Free energy of the spin-½ anisotropic XY ferromagnet in a field on the square lattice at T = 6

The infinite square lattice has a site at each integer (x,y). Bonds join sites that differ by (1,0) or (0,1). Each site has Pauli matrices X, Y, Z, and H is the sum of −2 XᵢXⱼ − YᵢYⱼ over bonds and −Zᵢ over sites. Bound f = −T ln tr e^(−H/T) per site.

Bounds are rounded outwards (lower ones down, upper ones up). Gaps and their scale Δ come from the printed numbers, and Δ is rounded up.

Cover the lattice with copies of a tile of N sites. The product of their Gibbs states gives Nf ≤ −T ln tr e^(−H_tile/T) + ⟨cut bonds⟩ (Gibbs–Bogoliubov). For a lower bound, put bonds related by H's symmetries in one class, and divide each coupling in the tile by the share of its class that the tiles keep. H is then the mean of that tiling's symmetric images, and as f is concave in H, Nf is at least the scaled tile's free energy.

The tile 1 = (0,0), 2 = (0,1), repeated by (1,0) and (0,2), has these levels.
even number of ↓: on ↑↑, ↓↓, [−2, −1; −1, 2] gives −√5, √5
odd number of ↓: on ↑↓, ↓↑, [0, −3; −3, 0] gives −3, 3
The trace is e^(1/2) + e^(0.372678) + e^(−0.37268) + e^(−1/2) ≈ 4.3958, and the cut bonds average zero, so f ≤ −4.4419. Scaling 1–2 by 4 makes the trace e^(2) + e^(0.745356) + e^(−0.745356) + e^(−2) ≈ 10.1061, so f ≥ −6.9395.

The tile 1 = (0,−1), 2 = (0,0), 3 = (0,1), repeated by (1,0) and (0,3), has these levels.
even number of ↓: on ↑↑↑, ↑↓↓, ↓↑↓, ↓↓↑, [−3, −1, 0, −1; −1, 1, −3, 0; 0, −3, 1, −3; −1, 0, −3, 1] gives −4.177, −2.187, 1, 5.364
odd number of ↓: on ↑↑↓, ↑↓↑, ↓↑↑, ↓↓↓, [−1, −3, 0, −1; −3, −1, −3, 0; 0, −3, −1, −1; −1, 0, −1, 3] gives −5.364, −1, 2.187, 4.177
With them unrounded, the trace is e^(0.89) + e^(0.70) + e^(0.36) + e^(1/6) + e^(−1/6) + … ≈ 9.521, so f ≤ −4.5069. Scaling 1–2, 2–3 by 3 makes the trace e^(2.377) + e^(2.115) + e^(0.43) + e^(1/6) + e^(−1/6) + … ≈ 23.487, so f ≥ −6.3129.

The tile 1 = (0,−1), 2 = (1,−1), 3 = (0,0), 4 = (1,0), repeated by (2,0) and (0,2), has these levels.
even number of ↓: the characteristic polynomial has the factor E⁴ − 96E² + 1152, and the levels are −9.052, −3.750, 0 (×4), 3.750, 9.052
odd number of ↓: −6 − 2√2, −6 + 2√2, −2 (×2), 2 (×2), 6 − 2√2, 6 + 2√2
With them unrounded, the trace is e^(1.51) + e^(1.47) + e^(0.62) + e^(0.53) + 2e^(1/3) + … ≈ 22.24, so f ≤ −4.6528. Scaling 1–2, 1–3, 2–4, 3–4 by 2 makes the trace e^(2.99) + e^(2.75) + e^(1.25) + e^(0.63) + 2e^(1/3) + … ≈ 49.98, so f ≥ −5.8675.

These are the bounds from the most compact tiles found, with times that leave out that search.
N | bonds kept | f ≥ | f ≤ | time
2 | 1 of 4 | −6.9395 | −4.4419 | 0.01 s
3 | 2 of 6 | −6.3129 | −4.5069 | <0.01 s
4 | 4 of 8 | −5.8675 | −4.6528 | 0.01 s
6 | 7 of 12 | −5.6560 | −4.7222 | 0.02 s
8 | 10 of 16 | −5.5678 | −4.7570 | 0.05 s
9 | 12 of 18 | −5.4980 | −4.7936 | 0.1 s

Now order the sites by y, then x. Give each a shield, a few earlier sites, and let h be its bonds to earlier sites plus its field. By strong subadditivity, f is at least the mean over sites of ⟨h⟩ − T[S(site and shield) − S(shield)]. Each term alone is at least −T ln λmax(R), where R is e^(−h/T) traced over the site.
(0,0) has the earlier neighbours (−1,0), (0,−1), and R has eigenvalues 2.028, 2.144, 2.496, 2.612. Its shield then grows by (1,−1), (2,−1), (3,−1).
So −6 ln(2.612) gives f ≥ −5.77. The Markov entropy decomposition instead minimizes that mean over density matrices that agree wherever their images under H's symmetries overlap, with shields grown to k sites. Its gap to the best tiling's f ≤ −4.7936 is given relative to Δ = 0.982, the most that the best lower bound lets f lie below −T ln 2.
k | unknown averages | f ≥ | gap/Δ | time
2 | 12 | −5.5304 | 75% | 0.06 s
3 | 37 | −5.2250 | 44% | 0.08 s
4 | 208 | −5.1522 | 37% | 0.4 s
5 | 914 | −5.1407 | 35% | 8 s

These are some uncertified averages in the density matrices that attain those bounds, with a dash where none of them holds the sites.
average | k = 2 | k = 3 | k = 5
⟨XX⟩ on (0,0), (1,0) | 0.560 | 0.479 | 0.433
⟨YY⟩ on (0,0), (1,0) | 0.096 | 0.115 | 0.130
⟨Z⟩ on (0,0) | 0.112 | 0.122 | 0.124
⟨XX⟩ on (0,0), (1,−1) | 0.946 | 0.464 | 0.331
⟨XX⟩ on (−1,0), (1,−1) | – | 0.880 | 0.369

For comparison, the high-temperature series −T ln 2 − (11/2)T⁻¹ − (17/12)T⁻³ is no bound. It is set beside the bounds on f here.
T | k = 4 ≥ | tiles ≤ | series
24 | −16.866 | −16.795 | −16.865
12 | −8.783 | −8.636 | −8.777
6 | −5.153 | −4.793 | −5.082
3 | −4.204 | −3.301 | −3.965
3/2 | −4.187 | −2.976 | −5.126